Spin conditions in density-matrix bounds: BP⁻ at 3.4 Å, (7e, 7o)

The bond is stretched from 1.70 to 3.4 Å. H is the Coulomb Hamiltonian of 7 electrons in the 7 natural orbitals of a ²B₁ CASSCF/cc-pVDZ solution, with 7 inner orbitals (5 a₁, 1 b₁, 1 b₂) kept full. This finite model is defined by its integrals in double precision, and its lower bounds say nothing about the continuum.

Orbitals (C2v labels; main atomic weights):
1 (a₁): B 2sσ
2 (a₁): σ; P 3p 69%, B 2p 22%
3 (b₂): π; P 3p 58%, B 2p 41%
4 (b₁): P 3pπ
5 (b₂): π*; B 2p 57%, P 3p 42%
6 (a₁): σ*; B 2p 72%, P 3p 22%
7 (b₁): B 2pπ

The determinant Φ with occupations |2221000⟩ and unpaired spins up lies at −365.0973 hartree. E is H's lowest doublet eigenvalue, in millihartree (mEh) from there, and −E will be called the correlation energy. How much does each way of imposing the spin tighten the lower bound, and can the bounds order the doublet and the quartet of this H?

Energy bounds are rounded outwards (lower ones down, upper ones up). The gaps and percentages that follow come from the printed numbers.

⟨H⟩ is linear in the one- and two-electron density matrices (the moments), so its minimum under conditions that every state obeys is a lower bound, here certified in interval arithmetic. The minimizing moments are called the optimum. With annihilators a, occupations n = a†a and their total N, ⟨B†B⟩ ≥ 0 for any linear combination B of monomials aa (D), a†a† (Q) or a†a (G). For aaa (T1) or a†aa (T2), the three-electron terms cancel in ⟨B†B + BB†⟩ ≥ 0. T2′ is ⟨B†B + CC†⟩ ≥ 0, where C is of type a†aa and B adds single annihilators to it.

Full CI (196 ²B₁ functions) gives a state Ψ with the leading weights |2221000⟩ 0.470, |2201200⟩ 0.204, |2211100⟩ 0.180, |2111110⟩ 0.036, |2121010⟩ 0.022, |2021020⟩ 0.019 and occupations 1.931, 1.845, 1.300, 1.000, 0.702, 0.159, 0.063. With such a weight, Φ may lie well above the Hartree–Fock determinant, which would make relative gaps look smaller. Another doublet lies only about 25 mEh higher, so an optimum may resemble a mixture of states more than Ψ. Ψ proves E ≤ −163.57 and is numerically exact, so a lower bound's gap to that is its own slack. The lowest quartet (⁴B₁, led by |2211100⟩ 0.868, |2011120⟩ 0.033) is at most −156.91 and the lowest sextet (⁶B₁, led by |2111110⟩ 0.960, |0111112⟩ 0.023) is at most −99.9.

With only ⟨X(N − 7)⟩ = 0, for X = 1 or a†a, every spin is admitted. ⟨X(S_z − 1/2)⟩ = 0 admits every S ≥ 1/2. ⟨S²⟩ = 3/4 can also be put on spin-averaged moments. One can also fix ⟨S²⟩ together with any S_z of the doublet. In the top component, S_z = 1/2, which is Ψ's and has 4 ↑ and 3 ↓ electrons, ⟨S₋S₊⟩ = 3/4 − 1/2×3/2 = 0, so ⟨XS₊⟩ = 0 as well.

Lower bounds on E, with gaps over the correlation energy (– was not run):
imposed | moments | DQG | DQG+T1 | DQG+T1+T2′ | seconds | ⟨S²⟩ at DQG
no spin | 209 | −194.3 (19%) | −183.40 (12%) | −171.96 (5.1%) | 0.1/0.2/0.9 | 0.35
S², averaged | 209 | −194.1 (19%) | −183.31 (12%) | −171.96 (5.1%) | 0.1/0.3/0.9 | 0.75
S_z = 1/2 alone | 503 | −191.7 (17%) | −181.05 (11%) | – | 0.3/0.7 | 1.00
S², S_z = 1/2, S₊ | 503 | −191.2 (17%) | −180.01 (10%) | −169.98 (3.9%) | 0.5/0.8/4.0 | 0.75

The top component closes 9.5% of the averaged DQG gap.

With S_z = 1/2 alone, the DQG optimum breaks ⟨XS₊⟩ = 0 for X = a†₅↓a₅↑.
term of XS₊ | Ψ | that optimum
a†₁↑a†₅↓a₅↑a₁↓ | 0.000 | −0.003
a†₂↑a†₅↓a₅↑a₂↓ | −0.001 | 0.030
a†₃↑a†₅↓a₅↑a₃↓ | 0.032 | 0.023
a†₄↑a†₅↓a₅↑a₄↓ | −0.073 | −0.004
n₅↓ − n₅↑n₅↓ | 0.061 | 0.067
a†₅↓a†₆↑a₆↓a₅↑ | −0.020 | −0.023
a†₅↓a†₇↑a₇↓a₅↑ | 0.000 | 0.013
sum | −0.001 (0 before rounding) | 0.103

Even in the top component, the DQG optimum violates T1, for example on orbitals 1 [B 2sσ], 6 [σ*] and 7 [B 2pπ]. For B = a₇↓a₆↑a₁↑ (braces are anticommutators), {B†, B} = n₁↑n₆↑n₇↓ + (1−n₁↑)(1−n₆↑)(1−n₇↓) = 1 − n₁↑ − n₆↑ − n₇↓ + n₁↑n₆↑ + n₁↑n₇↓ + n₆↑n₇↓ has the mean 0.002 in Ψ, but −0.020 in that optimum. Alone, this inequality gains next to nothing.

There too, the DQG optimum violates T2, for example on orbitals 2 [σ], 3 [π], 5 [π*] and 6 [σ*]. Take B₁ = a†₅↑a₆↓a₃↓ and B₂ = a†₆↑a₆↓a₂↓.
rounded mean of | Ψ | DQG
{B₁†, B₁} = n₃↓(1−n₅↑)n₆↓ + (1−n₃↓)n₅↑(1−n₆↓) = n₅↑ − n₃↓n₅↑ + n₃↓n₆↓ − n₅↑n₆↓ | 0.374 | 0.362
{B₂†, B₂} = n₂↓(1−n₆↑)n₆↓ + (1−n₂↓)n₆↑(1−n₆↓) | 0.040 | 0.008
{B₁†, B₂} = −[n₆↓ + (1−n₆↓)]a†₃↓a†₆↑a₅↑a₂↓ = −a†₃↓a†₆↑a₅↑a₂↓ | 0.099 | 0.116
In the last column the cross term's size exceeds the Cauchy–Schwarz limit √(0.362×0.008) = 0.054. For B = B₁ − 3B₂, ⟨B†B + BB†⟩ = 0.362 + 9×0.008 − 6×0.116 = −0.262, against 0.140 in Ψ. Alone, this 2×2 block gains next to nothing.

With averaged moments, the DQG optimum violates T1, for example on orbitals 4 [P 3pπ] and 7 [B 2pπ]. For B = a₇↑a₄↓a₄↑, {B†, B} = n₄↑n₄↓n₇↑ + (1−n₄↑)(1−n₄↓)(1−n₇↑) = 1 − n₄↑ − n₄↓ − n₇↑ + n₄↑n₄↓ + n₄↑n₇↑ + n₄↓n₇↑ has the rounded mean 0.000 in the averaged Ψ, but −0.024 in that optimum.

The quartet is bounded with averaged moments and ⟨S²⟩ = 15/4. With the top component's bounds and the two trial energies, that encloses its height above the doublet.
conditions | quartet ≥ | at least | at most
DQG | −188.6 | −188.6 − (−163.57) = −25.03 | −156.91 − (−191.2) = 34.29
DQG+T1 | −176.17 | −176.17 − (−163.57) = −12.60 | −156.91 − (−180.01) = 23.10
DQG+T1+T2′ | −165.63 | −165.63 − (−163.57) = −2.06 | −156.91 − (−169.98) = 13.07
No rung decides the order.